Stability against breakup of π⁺ π⁺ K⁻ μ⁻

Four point charges move in continuous three-dimensional space, with H = Σ pᵢ²/2mᵢ + Σᵢ<ⱼ qᵢqⱼ/rᵢⱼ and ħ = 1. Particles 1 to 4 are K⁻, π⁺, π⁺, μ⁻, with charges −1, +1, +1, −1 and masses 4.672, 1.321, 1.321, 1 in muon masses, so that energies are in muonic hartree. Only Coulomb forces act, and nothing decays. E is the bottom of the spectrum, at zero total momentum, with identical particles symmetric in space. Labels such as 12 name groups of particles. Is there a bound state, and by how much?

All bounds are rounded outwards (lower ones down, upper ones up), with T and the required −V rounded up. Percentages come from the printed numbers and, except the first trial function's, are rounded down.

By the HVZ theorem the continuum starts at the lowest breakup into two fragments. A trial energy proves binding only against lower bounds on those. A fragment with no attraction counts as 0, and a pair with attraction −g/r and ν = 1/mᵢ + 1/mⱼ has −g²/(2ν). Triples are bounded below by a verified local energy (Barta) or by their pairs. Upper bounds come from Gaussians or from their own breakups. Rounded outwards:
12 (K⁻ π⁺), 13: g = 1, ν = 1/4.672 + 1/1.321, energy [−0.51492, −0.51491]
24 (π⁺ μ⁻), 34: g = 1, ν = 1/1.321 + 1, energy [−0.28458, −0.28457]
123 (K⁻ π⁺ π⁺): [−0.54203, −0.53871], at least 4.6% below its pair 12
124 (K⁻ π⁺ μ⁻), 134: [−0.51606, −0.51491], not shown to be below its pair 12
234 (π⁺ π⁺ μ⁻): [−0.30100, −0.29912], at least 5.1% below its pair 24

The breakups, up to symmetry, are:
fragments | their charges | energy
12 + 34 | 0, 0 | [−0.79950, −0.79948]
123 + 4 | +1, −1 | [−0.54203, −0.53871]
124 + 3 | −1, +1 | [−0.51606, −0.51491]
234 + 1 | +1, −1 | [−0.30100, −0.29912]
14 + 23 | −2, +2 | 0
The lowest is 12 + 34.

A first trial function is exp(−Σ aᵢⱼrᵢⱼ²), with a₁₂ = a₁₃ = 0.13, a₂₄ = a₃₄ = 0.038 and the rest zero. Its kinetic energy is (3/2)Σaν ≈ (3/2)(2 × 0.13 × 0.9710 + 2 × 0.038 × 1.757) ≈ 0.579. Each ⟨1/r⟩ is √(8/(πΩ)), where Ω is the pair's resistance in a network of conductances aᵢⱼ: Ω₁₂ = Ω₁₃ = 6.822, Ω₁₄ = 17.00, Ω₂₃ = 11.90, Ω₂₄ = Ω₃₄ = 16.13. The potential energy is −2 × 0.6110 + 0.3870 + 0.4626 − 2 × 0.3973 ≈ −1.167. The total, about −0.588, is 26% short of −0.79950.

Sums of such Gaussians, symmetrized and with every aᵢⱼ locally optimized as a random search adds terms, under a growing cap on their widths, give in ball arithmetic the upper bounds U. Margins are relative, and rounded down.
Gaussians | U | margin below −0.79950 | seconds
1 | −0.683 | −14.6% | 0.04
3 | −0.781 | −2.32% | 0.1
8 | −0.813 | 1.68% | 0.4
20 | −0.82627 | 3.34% | 1.7
60 | −0.82883 | 3.66% | 5.0
200 | −0.82904 | 3.69% | 20

U first passes −0.79950 with eight Gaussians. The system is bound, by at least 0.0295. A separate splitting of H into triples gives E ≥ −0.9387, so the binding energy is at most 0.140.

In the last trial state (⟨1/r⟩ is rounded so as to raise the energy, and ⟨r⟩ is uncertified):
pairs | qᵢqⱼ | ⟨1/r⟩ | ⟨r⟩ | ⟨r⟩ of the pair alone
12, 13 | −1 | 0.73046 | 2.40 | 1.46
14 | +1 | 0.34707 | 3.78 | –
23 | +1 | 0.36872 | 3.63 | –
24, 34 | −1 | 0.45646 | 3.30 | 2.64
Its potential energy is thus V ≤ −1.6580, and its kinetic energy is found to be T ≤ 0.57489/m₁ + 0.35507/m₂ + 0.35507/m₃ + 0.16843/m₄. For other masses the same state, best dilated, gives E ≤ −V²/(4T). That proves binding if it's below each breakup whose fragments don't have opposite charges, since a 1/r tail binds any that do. For example:
change | T | E ≤ | those breakups ≥ | verdict
m₁ × 0.8 | 0.85983 | −0.7992 | −0.7726 (12 + 34) | bound
m₁ × 1.25 | 0.80445 | −0.8542 | −0.8233 (12 + 34) | bound
m₂ × 0.8 | 0.89626 | −0.7667 | −0.7719 (13 + 24) | undecided
m₂ × 1.25 | 0.77530 | −0.8864 | −0.8946 (12 + 34) | undecided
m₄ × 0.8 | 0.87117 | −0.7888 | −0.7641 (12 + 34) | bound
m₄ × 1.25 | 0.79538 | −0.8640 | −0.8361 (12 + 34) | bound
m₂ and m₃ × 0.8 | 0.96346 | −0.7133 | −0.6879 (12 + 34) | bound
m₂ and m₃ × 1.25 | 0.72155 | −0.9524 | −0.9215 (12 + 34) | bound
At the original masses it's enough that −V ≥ 1.6283 > √(4 × 0.82906 × 0.79950). The repulsions add up to at most 0.7158 and can only raise thresholds, so they could all be 4.1% stronger.

Suppose that only one level of the trial state's symmetry lay below ρ = −0.79950, which isn't proved. With the state's variance of 0.0132 and ρ − U ≥ 0.0295, Temple's inequality would give E ≥ −0.8290428 − 0.0132/0.0295 ≥ −1.277, no better than −0.9387. A further calculation, which weights the residual by the inverse kinetic energy (Lehmann and Goerisch), would give −0.829592. Without the hypothesis, this shows only that some level lies between that value and ρ.